First hole band in a continuum model of WSe₂/MoS₂ at 0°

Take a moiré period of 8.3 nm and a mass of 0.43 mₑ, rounded so that a wave p = (h, j), in reciprocal vectors 60° apart, costs 68|p|² = 68(h² + hj + j²) meV. Summing over g = (1, 0), (−1, 1), (0, −1), and with illustrative couplings, one valley's holes see −42 Σ cos(g·r + 95°). K is (1/3, 1/3). With bands E₁(k) ≤ E₂(k) ≤ …, bound the first one's width W and the gap Δ = min E₂ − max E₁.

Bounds not marked as approximate are rounded outwards (lower ones down, upper ones up), scaled squared distances up and margins down. Percentages and bounds on W and Δ come from the printed numbers.

The potential is at least −114.2, so H ≥ 68|p|² − 114.2. Using that on the waves beyond a cutoff, in the Schur complement, gives a lower matrix to set against Ritz's. At Γ and ±K, combine each wave with its turns by 120°, which takes (1, 0) to (−1, 1), and by 240°, weighted by 1, ωᵐ and ω²ᵐ, with ω = exp(2πi/3). H conserves this rotation index m, and the waves with |p|² ≤ 1/3 give these small matrices:

k | m | diagonal entry | lowest level ≤ | with more waves
Γ | 0 | 0 | 0 | [−37.48, −37.47]
Γ | 1 | – | – | [37.77, 37.78]
Γ | 2 | – | – | [37.77, 37.78]
K | 0 | 68/3 − 42 cos 95° ≈ 26.33 | 26.33 | [17.68, 17.69]
K | 1 | 68/3 − 42 cos 215° ≈ 57.071 | 57.08 | [28.13, 28.14]
K | 2 | 68/3 − 42 cos 335° ≈ −15.398 | −15.39 | [−35.17, −35.16]

Time reversal gives −K the levels of K, with m = 1 and 2 exchanged. In the whole zone |k| ≤ 1/√3, and one lower matrix serves for all levels below 39 if the omitted waves lie higher:

waves | omitted waves at least | upper − lower for E₁ and E₂ at the corners
13 | 68(√4 − 1/√3)² − 114.2 ≈ 23 | no bound
19 | 68(√7 − 1/√3)² − 114.2 ≈ 177 | up to about 0.69
37 | 68(√12 − 1/√3)² − 114.2 ≈ 452 | up to about 0.0030
61 | 68(√19 − 1/√3)² − 114.2 ≈ 858 | up to about 6.1×10⁻⁶

The symmetry k → −k, the rotations and a mirror with complex conjugation leave 1/12 of the zone, a triangle with corners Γ = (0, 0), M = (1/2, 0) and K = (1/3, 1/3). Cut it into cells, and let μ ≤ E₁ be the lower matrix's least eigenvalue. For any point c, μ − 68|k − c|² is concave in k, so its least value at the corners bounds the whole cell. With rounded entries, four triangles give E₁ ≥ −38.16:

corners | μ there | c | 68 × squared distance to c | least difference
Γ, (1/4, 0), (1/12, 1/12) | −37.48, −36.50, −37.11 | (0.1, 0) | 0.68, 1.53, 0.40 | −38.16
(1/12, 1/12), (1/4, 0), (1/6, 1/6) | −37.11, −36.50, −36.25 | (0.13, 0.07) | 0.12, 0.75, 0.97 | −37.25
(1/6, 1/6), M, K | −36.25, −35.44, −35.17 | (0.31, 0.16) | 1.34, 2.13, 2.36 | −37.59
(1/4, 0), M, (1/6, 1/6) | −36.50, −35.44, −36.25 | (0.31, 0.07) | 0.87, 1.89, 1.10 | −37.37

From above, freeze each cell's lowest state at its centre. Its energy is convex in k, so the corners prove E₁ ≤ −33.05:

corners | frozen state's energy there
Γ, (1/4, 0), (1/6, 1/6) | −35.85, −35.96, −35.27
(1/6, 1/6), M, K | −34.05, −33.54, −33.05
(1/4, 0), (1/3, 1/12), (1/6, 1/6) | −36.07, −35.18, −35.83
(1/4, 0), M, (1/3, 1/12) | −35.25, −34.05, −35.57

E₂ is bounded from below like E₁, after adding to the lower matrix a large multiple of the projector on the centre's lowest state, which has rank one. Conversely, E₁ ≤ −37.47081 at Γ, E₁ ≥ −35.16254 at K and E₂ ≤ 17.21185 at M, so Δ ≤ 52.37439 and W ≥ 2.30827. The slack is the distance to that, as a share of it. Now bisect the worst cell repeatedly, each half keeping its parent's bound if that is better. Here the corner values and distances aren't rounded.

triangles, at most | min E₁ ≥ | max E₁ ≤ | min E₂ ≥ | W ≤ | slack | time
4 | −38.11 | −33.05 | 15.23 | 5.06 | 119% | 0.2 s
16 | −37.48 | −34.83 | 17.11 | 2.65 | 15% | 0.9 s
64 | −37.4710 | −35.1574 | 17.2118 | 2.3136 | 0.23% | 2.3 s
256 | −37.47100 | −35.16252 | 17.21183 | 2.30848 | 0.0091% | 4.1 s

So 2.30827 ≤ W ≤ 2.30848 and 52.37435 ≤ Δ ≤ 52.37439 meV. The band is isolated, with Δ/W ≥ 22, and has m = 0, 2 and 1 at Γ, K and −K.

As the amplitude varies from its 42 meV, these are the lowest state's m and the least margin by which it lies below the next:

amplitude | Γ | K | −K
2 | 0, by 66 | 2, by 2.0 | 1, by 2.0
6 | 0, by 63 | 2, by 6.3 | 1, by 6.3
20 | 0, by 61 | 2, by 23 | 1, by 23
60 | 0, by 87 | 2, by 75 | 1, by 75